Rydberg blockade on a king's graph with vacancies (17 atoms), at detuning Δ = 6

17 atoms sit on a square grid of spacing 1 (dots are empty):
  1  2  3  4  5
  6  7  8  9 10
  . 11 12 13 14
 15 16  .  . 17
A radius of 1.6 blockades 41 pairs. No such pair may be doubly excited. In units of half the Rabi frequency, H = −Σ σˣᵢ − Δk on the allowed configurations, where k counts excited atoms and Δ = 6. Bound the lowest energy E₀.

Bounds, including those on Hψ/ψ, ⟨k⟩ and the cliques' levels, are rounded outwards (lower ones down, upper ones up). Widths come from the printed bounds.

Keeping the blockade only inside the cliques {1,2,6,7}, {3}, {4,5,9,10}, {8,11,12}, {13,14,17}, {15,16} enlarges the space, which can only lower the energy. Each clique is then a superatom whose drive grows as √size, with lowest level −(6 + √(36 + 4×4))/2 > −6.606, −(6 + √(36 + 4×3))/2 > −6.465, −(6 + √(36 + 4×2))/2 > −6.317 and −(6 + √(36 + 4×1))/2 > −6.163, so E₀ ≥ −2×6.606 − 2×6.465 − 6.317 − 6.163 = −38.622.

Off-diagonal elements are ≤ 0, so E₀ ≥ min Hψ/ψ for any ψ > 0 (Barta). The N(k) configurations with k excitations leave at most F(k) atoms free to be excited. Take ψ = 2.27ᵏ. Then Hψ/ψ (last column) is lowest for an excited set that leaves the most free:
k | N | such a set | its free atoms | F | −k/2.27 − 6k − 2.27F ≥
0 | 1 | {} | {1…17} | 17 | −38.59
1 | 17 | {15} | {1…10,12,13,14,17} | 14 | −38.23
2 | 95 | {15,17} | {1…10,12} | 11 | −37.86
3 | 218 | {1,3,5} | {11…17} | 7 | −35.22
4 | 205 | {1,3,5,14} | {11,12,15,16} | 4 | −34.85
5 | 64 | {1,3,5,12,15} | {14,17} | 2 | −36.75
6 | 6 | {1,3,5,12,14,15} | {} | 0 | −38.65
So this ψ gives E₀ ≥ −38.65. From above, ψ = 10.4ᵏ weights the rows by N×108.16ᵏ, mostly k = 5 (9.0%) and k = 6 (90.8%). The unrounded weights give ⟨k⟩ ≥ 5.905, so E₀ ≤ −(6 + 2/10.4)⟨k⟩ ≤ −36.56.

Now let ψ be any function of k. Barta gives E₀ ≥ −37.91 if every ratio r(k) = ψ(k+1)/ψ(k) has F(k)r(k) ≤ 37.91 − 6k − k/r(k−1). Rounding each down:
  r(0) = 37.91/17 → 2.23
  r(1) = (37.91 − 6 − 1/2.23)/14 → 2.247
  r(2) = (37.91 − 12 − 2/2.247)/11 → 2.274
  r(3) = (37.91 − 18 − 3/2.274)/7 → 2.655
  r(4) = (37.91 − 24 − 4/2.655)/4 → 3.1
  r(5) = (37.91 − 30 − 5/3.1)/2 → 3.148
and finally 37.91 − 36 − 6/3.148 ≈ 0.0040 ≥ 0. This is a tridiagonal eigenproblem with squared off-diagonals (k+1)F(k) = 17, 28, 33, 28, 20, 12. Rayleigh's upper bound replaces F(k) by its mean (k+1)N(k+1)/N(k), giving 17, 2²×95/17 ≈ 22.4, 3²×218/95 ≈ 20.7, 4²×205/218 ≈ 15.0, 5²×64/205 ≈ 7.80, 6²×6/64 ≈ 3.38.

Barta's and Rayleigh's bounds, each optimized separately, with parameters counted after symmetry and widths relative to the 1.3487 that driving provably gains below −36:
  ψ(k), from the two tridiagonal eigenvalues (6 parameters): [−37.9067, −36.5714], 99.0%
  a factor per excited atom (17 parameters, 0.2 s): [−37.5007, −37.3315], 13%
  × a function of k (22 parameters, 0.2 s): [−37.4457, −37.3315], 8.5%
  × a factor per free atom (35 parameters, 0.6 s): [−37.3536, −37.3482], 0.40%
  × pair factors at distance 2 in the blockade graph (76 parameters, 1 s): [−37.3532, −37.3482], 0.37%
  eigenvector (all 606 configurations): [−37.3488, −37.3487]

Eigenvectors also give E₀ ≥ −35.903 at Δ = 5.75 and −38.7985 at 6.25. By concavity in Δ, the ground state's ⟨k⟩ lies between 4(37.3487 − 35.903) = 5.7828 and 4(38.7985 − 37.3487) = 5.7992. So a measurement finds one of the 6 maximum independent sets with probability ≥ ⟨k⟩ − 5 ≥ 0.7828 (numerically 0.81).